A one-dimensional mixture of five Bose gases with contact repulsion

Spinless particles fill an infinite line, with ħ = 1, total density 1 and pair potentials λc δ(x − x′). We bound the ground-state energy per particle, E, at λ = 0.02, 0.1, 1 and 10.

Species | Density | Mass | c with A | c with B | c with C | c with D | c with E
A (boson) | 0.1 | 1 | 3 | 3 | 2 | 1 | 3
B (boson) | 0.4 | 1 | 3 | 5 | 2 | 4 | 1
C (boson) | 0.1 | 1 | 2 | 2 | 4 | 2 | 0
D (boson) | 0.3 | 1 | 1 | 4 | 2 | 4 | 2
E (boson) | 0.1 | 1 | 3 | 1 | 0 | 2 | 3

Bounds on E and e(γ) are rounded outwards (lower ones down, upper ones up). Gaps come from the printed numbers.

A Lieb–Liniger gas of density n, inverse mass μ and coupling g has the energy density μn³e(γ)/2, with γ = g/(μn). Here e rises from γ at weak coupling to π²/3, and is enclosed from its integral equation, at the unrounded γ. The lowest state of any symmetry is bosonic, so this is a lower bound for any set of species that share μ and g. Split H into such pieces, where the μ's of those that hold a species add to at most its 1/mass, and the g's of those that hold a pair to at most its λc. The pieces' energies add to a lower bound.

λ | Piece | n | μ | g | γ | e(γ) ≥ | Energy
0.02 | ABCD | 0.9 | 0.24 | 0.02 | 0.0926 | 0.081190 | 0.007103
0.02 | BCD | 0.8 | 0.22 | 0.02 | 0.114 | 0.098214 | 0.005531
0.02 | BDE | 0.8 | 0.22 | 0.02 | 0.114 | 0.098214 | 0.005531
0.02 | AB | 0.5 | 0.13 | 0.02 | 0.308 | 0.24135 | 0.001961
0.02 | AC | 0.2 | 0.046 | 0.0017 | 0.185 | 0.15327 | 0.000028
0.02 | AE | 0.2 | 0.5 | 0.0183 | 0.183 | 0.15193 | 0.000304
0.02 | BD | 0.7 | 0.19 | 0.02 | 0.150 | 0.12708 | 0.004141
0.02 | C | 0.1 | 0.494 | 0.0383 | 0.775 | 0.52391 | 0.000129
0.02 | E | 0.1 | 0.28 | 0.0217 | 0.775 | 0.52375 | 0.000073
So E ≥ 0.02480. Unused coupling: AB 0.02, AC 0.0183, AE 0.0417, DE 0.02.
0.1 | ABDE | 0.9 | 0.25 | 0.1 | 0.444 | 0.3313 | 0.03019
0.1 | BCD | 0.8 | 0.45 | 0.2 | 0.556 | 0.3995 | 0.04602
0.1 | AB | 0.5 | 0.12 | 0.1 | 1.67 | 0.9283 | 0.00696
0.1 | AC | 0.2 | 0.15 | 0.025 | 0.833 | 0.5547 | 0.00033
0.1 | AE | 0.2 | 0.48 | 0.075 | 0.781 | 0.5271 | 0.00101
0.1 | BD | 0.7 | 0.18 | 0.1 | 0.794 | 0.5337 | 0.01648
0.1 | C | 0.1 | 0.4 | 0.175 | 4.38 | 1.658 | 0.00033
0.1 | E | 0.1 | 0.27 | 0.125 | 4.63 | 1.705 | 0.00023
So E ≥ 0.1015. Unused coupling: AB 0.1, AC 0.175, AE 0.125, DE 0.1.
1 | ABDE | 0.9 | 0.32 | 1 | 3.47 | 1.468 | 0.1712
1 | BCD | 0.8 | 0.51 | 2 | 4.90 | 1.752 | 0.2287
1 | AE | 0.2 | 0.68 | 2 | 14.7 | 2.560 | 0.0070
1 | BD | 0.7 | 0.17 | 1 | 8.40 | 2.183 | 0.0636
1 | C | 0.1 | 0.49 | 2 | 40.8 | 2.990 | 0.0007
So E ≥ 0.471. Unused coupling: AB 2, AC 2, BB 1, DE 1.
10 | ABDE | 0.9 | 0.65 | 10 | 17.1 | 2.644 | 0.6264
10 | BCD | 0.8 | 0.346 | 20 | 72.3 | 3.115 | 0.2759
10 | AE | 0.2 | 0.346 | 20 | 289 | 3.244 | 0.0045
10 | B | 0.4 | 0.004 | 20 | 12500 | 3.288 | 0.0004
10 | C | 0.1 | 0.654 | 20 | 306 | 3.247 | 0.0011
10 | D | 0.3 | 0.004 | 10 | 8330 | 3.288 | 0.0002
So E ≥ 0.908. Unused coupling: AB 20, AC 20, BD 10, DE 10.

From above, a group of species shares one Lieb–Liniger wavefunction, with μ averaged over its particles and g over its pairs. Groups that overlap are independent, and add the mean field λc n n′ for each two of their species. Separate domains divide the line; n is then the density inside one, and its energy is weighted by its share.

λ | Group | Domain (share) | n | μ | g | γ | e(γ) ≤ | Energy
0.02 | A | 1 (0.39) | 10/39 | 1 | 0.06 | 0.234 | 0.18950 | 0.000623
0.02 | D | 1 (0.39) | 10/13 | 1 | 0.08 | 0.104 | 0.090472 | 0.008030
0.02 | B | 2 (0.61) | 40/61 | 1 | 0.1 | 0.153 | 0.12874 | 0.011071
0.02 | C | 2 (0.61) | 10/61 | 1 | 0.08 | 0.488 | 0.35862 | 0.000482
0.02 | E | 2 (0.61) | 10/61 | 1 | 0.06 | 0.366 | 0.28065 | 0.000377
Mean field adds 0.005473, so E ≤ 0.02606.
0.1 | A | 1 (0.39) | 10/39 | 1 | 0.3 | 1.17 | 0.71974 | 0.00237
0.1 | D | 1 (0.39) | 10/13 | 1 | 0.4 | 0.520 | 0.37821 | 0.03357
0.1 | B | 2 (0.61) | 40/61 | 1 | 0.5 | 0.763 | 0.51706 | 0.04447
0.1 | C | 2 (0.61) | 10/61 | 1 | 0.4 | 2.44 | 1.1936 | 0.00160
0.1 | E | 2 (0.61) | 10/61 | 1 | 0.3 | 1.83 | 0.98972 | 0.00133
Mean field adds 0.02736, so E ≤ 0.1107.
1 | A | 1 (0.39) | 10/39 | 1 | 3 | 11.7 | 2.419 | 0.0080
1 | D | 1 (0.39) | 10/13 | 1 | 4 | 5.20 | 1.802 | 0.1599
1 | BC | 2 (0.61) | 50/61 | 1 | 4 | 4.88 | 1.749 | 0.2938
1 | E | 2 (0.61) | 10/61 | 1 | 3 | 18.3 | 2.681 | 0.0036
Mean field adds 0.1425, so E ≤ 0.608.
10 | AD | 1 (0.42) | 20/21 | 1 | 28.125 | 29.5 | 2.8878 | 0.5239
10 | B | 2 (0.44) | 10/11 | 1 | 50 | 55.0 | 3.0635 | 0.5064
10 | C | 3 (0.14) | 5/7 | 1 | 40 | 56.0 | 3.0673 | 0.0782
10 | E | 3 (0.14) | 5/7 | 1 | 30 | 42.0 | 2.9984 | 0.0765
So E ≤ 1.185.

Method | λ = 0.02 | λ = 0.1 | λ = 1 | λ = 10
E ≥, pieces of one species (0.05 s per λ) | 0.00999 | 0.0370 | 0.116 | 0.149
E ≥, pieces of up to two species (0.2 s) | 0.01985 | 0.0796 | 0.334 | 0.541
E ≥, pieces of up to three species (0.3 s) | 0.02459 | 0.1005 | 0.461 | 0.789
E ≥, pieces of up to four species (0.3 s) | 0.02480 | 0.1015 | 0.471 | 0.908
E ≥, pieces of up to five species (0.4 s) | 0.02480 | 0.1015 | 0.471 | 0.908
E ≤, all independent | 0.02840 | 0.1291 | 1.037 | 9.350
E ≤, one group | 0.02785 | 0.1215 | 0.690 | 1.453
E ≤, all apart | 0.03674 | 0.1563 | 0.802 | 1.495
E ≤, best grouping | 0.02606 | 0.1107 | 0.608 | 1.185
best gap/upper bound | 4.8% | 8.3% | 23% | 23%